Exact dimer ground states of the spin-(1, 1, 5/2) bond-alternating diamond chain

Each cell n ∈ ℤ has spins aₙ, bₙ and cₙ of lengths 1, 1 and 5/2 (ħ = 1), in that order. With Tₙ = aₙ + bₙ,

H = D + λV, D = Σₙ 0.5 Tₙ², V = Σₙ [cₙ·Tₙ₊₁ + 2 cₙ·Tₙ].

Singlets on these dimers have energy 0. Bracket the range −λ₋ ≤ λ ≤ λ₊ in which no state is lower.

Bounds are rounded outwards (lower ones down, upper ones up), but values after ≈ are rounded to the nearest. Percentages come from the printed bounds.

If C is a spin, or a sum of spins, outside a dimer of total spin T, and has length at most ℓ, then −r T²/2 ≤ C·T ≤ ℓ T²/2, with r = 1 for ℓ = ½ and ℓ + 1 otherwise, the triplet being the worst case. H ≥ 0 as long as each dimer's term in D pays for its terms in λV.

For λ > 0, the terms of V, grouped by dimer, obey (cₙ₋₁ + cₙ)·Tₙ + cₙ·Tₙ ≥ −(6 + 7/2) Tₙ²/2, so λ₊ ≥ 2/19. H is also the sum of the translates of

0.5 T₂² + λ[c₁·T₂ + 2 c₂·T₂],

which on c₁…c₂ first turns negative at |λ| = 0.1841 for total spin 1, 0.1515 for 2, 0.1273 for 3 and 0.1091 for 4 (and no sooner for any other), so λ₊ ≥ 0.109.

Any state with ⟨λV⟩ < 0 wins once |λ| > ⟨D⟩/|⟨V⟩|. Trial states that gained little or nothing are left out. As a product state that repeats every two cells, couple a₁ with b₁ to a singlet, so that ⟨a₁·b₁⟩ = −2; couple c₁ with a₂ to total spin 3/2, pointing up, so that ⟨c₁·a₂⟩ = −7/2, ⟨cᶻ₁⟩ = 21/10 and ⟨aᶻ₂⟩ = −3/5; likewise c₂ with b₂, pointing up. Per cell this has ⟨D⟩ = 59/50 and ⟨V⟩ = −357/50, so λ₊ ≤ 59/357 ≈ 0.1653. The best state of a finite run, with singlets and unpolarized lone spins elsewhere, gives λ₊ ≤ 1/7 on a₁b₁c₁ (total spin 3/2) and 0.1092 on c₁…c₂ (4). Sharing each term among its copies in a cluster, equally or optimally, gives these lower bounds on λ₊:

best cluster tried of each length | equal shares | optimized | short of 0.1092 by | time
c₁…c₂ | 0.1091 | 0.1091 | 0.092% | 0.04 s

So 0.1091 ≤ λ₊ ≤ 0.1092. The lower bound comes from the row c₁…c₂, and the upper from the finite run c₁…c₂, by separate certificates that are not printed.

For λ < 0, the terms of −V, grouped by dimer, obey −(cₙ₋₁ + cₙ)·Tₙ − cₙ·Tₙ ≥ −(5 + 5/2) Tₙ²/2, so λ₋ ≥ 2/15.

As a product state that repeats every cell, point a₁, b₁, c₁ up. Per cell this has ⟨D⟩ = 3 and ⟨V⟩ = 15, so λ₋ ≤ 1/5. Finite runs give λ₋ ≤ 2/15 on c₁…c₂ (total spin 6). So λ₋ = 2/15 exactly. The upper bound comes from the finite run c₁…c₂, by a separate certificate that is not printed.